A donor in a parabolic wire

The confinement has ω_x = 0.5 and ω_y = 1. In effective atomic units and without spin, H = ½p² + 0.125x² + ½y² − 1/r. Enclose E, the lowest level with even parity under x → −x, even parity under y → −y and odd parity under z → −z, in the 3D continuum.

Bounds, including intermediate ones, are rounded outwards (lower ones down, upper ones up). Gaps and percentages come from the printed numbers.

Expanded, H = H₀ − 1/r with H₀ = ½p² + 0.125x² + ½y². Its normal modes have Ω = 0.5 along x; Ω = 1 along y, and motion along z is free. So its spectrum in the sector starts at E₀ = 0.75.

Dropping the harmonic terms leaves the Coulomb level n = 2, so E ≥ −1/8. Giving 0.24p² to the attraction puts its level n = 2 at −0.125/0.48. Then H₀ − 0.24p² starts at 0.75·√0.52 ≥ 0.5408. Together, E ≥ 0.2803. From above, the trial function r e^(−λr) with nℓ, abs(m) = 2p, 0 has ⟨H⟩ = 0.5λ² − 0.5λ + 0.9375/λ², and λ = 1.3 gives E ≤ 0.7498.

To prove E ≥ ε, show that H − ε has no negative eigenvalue. For a share t of the kinetic energy, write H − ε = [t(p² + λ²)/2 − 1/r] + W. The bracket is diagonal in the Sturmians, which are Coulomb functions with the common exponent λ and ⟨1/r⟩ = 1. Its entries are tλn − 1, with n = radial nodes + ℓ + 1, so only the first few are negative. If W ≥ 0, then W ≥ WP(PWP)⁻¹PW for any projector P (Aronszajn), and with P on a few Sturmians that leaves a finite matrix. For one function φ, with w = ⟨s, Wφ⟩ on each Sturmian s, the determinant changes sign, so that one negative eigenvalue is lifted, if ⟨φ, Wφ⟩ + Σw²/(tλn − 1) < 0. Sturmians left out of a table have w = 0.

Take t = 0.26, λ = 1.5 and ε = 0.35. Then H₀ − 0.13p² starts at 0.75·√0.74 ≥ 0.64517. That is at least ε + tλ²/2 = 0.6425, so W ≥ 0. For the single Sturmian φ with nℓ, abs(m) = 2p, 0,
  Wφ = [2.22/r − 1.475 + 0.125x² + ½y²]φ.
The table has each operator's element between s and φ at λ = 1. By scaling, w is their sum with the weights −1.475/1.5 ≈ −0.98333, 0.125/1.5³ ≈ 0.037037 and 0.5/1.5³ ≈ 0.14815, plus 2.22 for s = φ.
s (nℓ, abs(m)) | overlap | x² | y² | w | tλn − 1 | w²/(tλn − 1)
2p, 0 | 2 | 3 | 3 | 0.8089 | −0.22 | −2.974
3p, 0 | −1 | −9/2 | −9/2 | 0.1500 | 0.17 | 0.1324
4p, 0 | 0 | 9√10/10 | 9√10/10 | 0.5271 | 0.56 | 0.4961
4f, 2 | 0 | 2√6 | −2√6 | −0.5443 | 0.56 | 0.5290
4f, 0 | 0 | −6√10/5 | −6√10/5 | −0.7027 | 0.56 | 0.8818
5p, 0 | 0 | −3√5/10 | −3√5/10 | −0.1242 | 0.95 | 0.01624
5f, 2 | 0 | −√3 | √3 | 0.1925 | 0.95 | 0.03901
5f, 0 | 0 | 3√5/5 | 3√5/5 | 0.2485 | 0.95 | 0.06500
The last column and ⟨φ, Wφ⟩ = 0.8089 add up to −0.0056 < 0. That lifts the bracket's only negative entry, so E ≥ 0.35.

Now P takes all Sturmians with n ≤ N. The upper bound is Rayleigh–Ritz's in the same shells, with its own λ, and both are checked in interval arithmetic.
N | functions | λ | t | lower | upper | gap/binding | seconds, given λ
2 | 1 | 1.5 | 0.26 | 0.35 | 0.75 | 1.4 | 0.01
3 | 2 | 1.2 | 0.33 | 0.376 | 0.70 | 1.2 | 0.01
4 | 5 | 1.7 | 0.19 | 0.400 | 0.543 | 0.52 | 0.01
6 | 14 | 2 | 0.13 | 0.438 | 0.495 | 0.21 | 0.01
8 | 30 | 2 | 0.12 | 0.454 | 0.4803 | 0.095 | 0.02
11 | 70 | 2 | 0.118 | 0.4672 | 0.4753 | 0.029 | 0.04
15 | 168 | 2 | 0.116 | 0.4714 | 0.47305 | 0.0060 | 0.2
21 | 440 | 2.5 | 0.079 | 0.47258 | 0.47271 | 4.7e-4 | 0.5
The binding energy obeys 0.27729 ≤ E₀ − E ≤ 0.27742, and relative gaps use its lower end. The earlier lower bounds fall short of the best upper one by 216% (free atom), 69% (shared kinetic energy) and 44% (one-function projection).

Keeping only the lowest angular momenta, at N = 15 and the same λ, with t searched afresh:
max ℓ | its weight in ψ at N = 21 (uncertified) | lower | upper
1 | 0.7753 | 0.36 | 0.68
3 | 0.1727 | 0.415 | 0.530
5 | 0.0390 | 0.447 | 0.492
7 | 0.0095 | 0.461 | 0.4795
9 | 0.0025 | 0.4677 | 0.4753

The best Ritz function's moments (uncertified), with the first trial's in brackets, are ⟨1/r⟩ ≈ 0.447 (0.650), ⟨x²⟩ ≈ 0.877 (0.888), ⟨y²⟩ ≈ 0.477 (0.888) and ⟨z²⟩ ≈ 7.84 (2.66).

Other levels, bounded the same way:
sector | level | lower | upper | level − E ≥ | ≤
even in x, even in y, even in z | 1 | −0.17269 | −0.17267 | −0.64540 | −0.64525
odd in x, even in y, even in z | 1 | 0.76374 | 0.76375 | 0.29103 | 0.29117
odd in x, even in y, odd in z | 1 | 1.0343 | 1.0358 | 0.5615 | 0.5633

Varying a factor on the confining frequencies:
factor | E₀ | binding at least | at most
0.3 | 0.225 | 0.21665 | 0.21666
0.7 | 0.525 | 0.25835 | 0.25842
1 | 0.75 | 0.27729 | 0.27742
1.4 | 1.05 | 0.2953 | 0.2966